⁴⁶Ca in the f7/2–p3/2–p1/2–f5/2 shell model with a surface delta force

⁴⁶Ca is modelled as six neutrons outside an inert ⁴⁰Ca core, in the finite basis of the orbits 0f7/2, 1p3/2, 1p1/2 and 0f5/2 at ε = 0, 2.1, 4 and 6.5 MeV. They interact only through the surface delta force −4πA δ(Ω₁₂), with all radial integrals set to 1 and A = 0.4 MeV. Bound the ground-state energy E, the lowest of 3,952 levels.

Bounds are rounded outwards (lower ones down, upper ones up). Gaps come from the printed numbers.

Some diagonal elements of the interaction V, in MeV:
f7/2–f7/2, J = 0, 2, 4, 6: −1.60, −0.38, −0.19, −0.09
f7/2–p3/2, J = 2…5: −0.82, 0, −0.25, 0
f7/2–p1/2, J = 3, 4: 0, −0.36
p3/2–p3/2, J = 0, 2: −0.80, −0.16
p3/2–p1/2, J = 1, 2: 0, −0.32
p1/2–p1/2, J = 0: −0.40
Between J = 0 pairs in f7/2, p3/2, p1/2, f5/2, V ≈ [−1.60, −1.13, −0.80, −1.39; −1.13, −0.80, −0.57, −0.98; −0.80, −0.57, −0.40, −0.69; −1.39, −0.98, −0.69, −1.20].

Average over all determinants of (f7/2)⁶. Pair counts times means of the unrounded V are 15·(−0.2286) for f7/2–f7/2. With Σε = 0, this centroid gives E ≤ −3.42.

H is the sum over 15 pairs of V + (ε₁ + ε₂)/5, whose lowest eigenvalues are at least −3.156 (J = 0), −1.807 (J = 2), −0.771 (J = 4) and −0.152 (J = 6). So E ≥ 15·(−3.156) ≥ −47.34. By Yang's bound one pair state holds at most 6·16/(2·20) = 12/5 pairs, so filling the multiplets gives E ≥ (12/5)·(−3.156) + 12·(−1.807) + (3/5)·(−0.771) ≥ −29.73.

Minimizing ⟨H⟩ over two-body density matrices that obey necessary conditions gives a lower bound. Coupled to good angular momentum, the matrix has 94 entries. D, Q and G require ⟨O†O⟩ ≥ 0 for O = aa, a†a† and a†a, and T1 and T2 require ⟨O†O + OO†⟩ ≥ 0 for a†a†a† and a†a†a, in blocks labelled by the rank of O. Where a row's optimum clearly violates a block not yet imposed, one is named.
conditions | blocks, largest size | E ≥ | gap | violated eigenvalue | time
D | 7, 8 | −47.327 | 1620% | G(1): −1.8 | 30 ms
DQ | 14, 8 | −47.327 | 1620% | G(1): −1.8 | 50 ms
DG | 15, 13 | −6.137 | 6.5% | T2(11/2): −0.017 | 0.1 s
DQG | 22, 13 | −6.137 | 6.5% | T2(11/2): −0.017 | 0.1 s
+T1 | 31, 28 | −6.137 | 6.5% | T2(11/2): −0.016 | 0.3 s
+T2 | 41, 89 | −6.022 | 2.0% | – | 3 s
From above, Hartree–Fock (0.1 s) gives −3.988, seniority 0 (15 states, 10 ms) gives −5.885 and diagonalization (3,952 states, 0.2 s) gives −5.972. So −6.022 ≤ E ≤ −5.972 MeV, with the lower bound from the +T2 row, whose own certificate isn't printed. Gaps to that upper bound are shares of 2.552 MeV, the trial state's gain below the centroid.

In the trial state, the DQG certificate's squares make up its gap of 0.165 MeV (D 57%, G 43%). Of its 8 G blocks, these matter most. Listed, from unrounded values, are the lowest eigenvalue at the DQ optimum, the MeV lost if the block is dropped, its squares' value in the trial state, and the main transitions in its leading square.
block | eigenvalue | loss | value | transitions
(3) | −1.82 | 1.2 | 0.03 | 35% f5/2→p1/2, 27% f5/2→f5/2, 18% f5/2→p3/2
(1) | −1.82 | 1.1 | 0.01 | 50% f5/2→p3/2, 30% f5/2→f5/2, 10% p1/2→p1/2
(5) | −1.82 | 0.25 | 0.01 | 51% f7/2→f7/2, 44% p3/2→f7/2
(2) | −1.43 | 0.078 | 0.02 | 30% f5/2→p3/2, 22% f5/2→f7/2, 14% p3/2→f7/2
(4) | −1.43 | 0.040 | 0.01 | 48% f5/2→f7/2, 24% p1/2→f7/2, 19% f5/2→p3/2

The orbits' occupations (uncertified), and the number of pairs in the fullest J = 0 state, with I the total spin:
optimum | f7/2 | p3/2 | p1/2 | f5/2 | pairs | ⟨I²⟩
DQ | 3.64 | 1.14 | 0.40 | 0.82 | 15.00 | −276.4
DQG | 5.55 | 0.32 | 0.06 | 0.08 | 1.65 | 0.02
+T1 | 5.55 | 0.32 | 0.06 | 0.08 | 1.65 | 0.02
+T2 | 5.56 | 0.31 | 0.05 | 0.07 | 1.66 | 0.1
Hartree–Fock | 5.92 | 0.08 | <0.001 | 0.001 | 0.73 | 7.5
seniority 0 | 5.55 | 0.33 | 0.05 | 0.06 | 1.70 | 0
diagonalization | 5.57 | 0.31 | 0.05 | 0.07 | 1.68 | 0

With ⟨H⟩ ≤ −5.97 added, the last rung proves that the lowest state has, on average, 5.36 to 5.73 nucleons in f7/2, 0.16 to 0.50 in p3/2, 0.01 to 0.12 in p1/2 and 0.03 to 0.13 in f5/2. So f7/2 holds at least 0.27 fewer than the 6 of simple filling.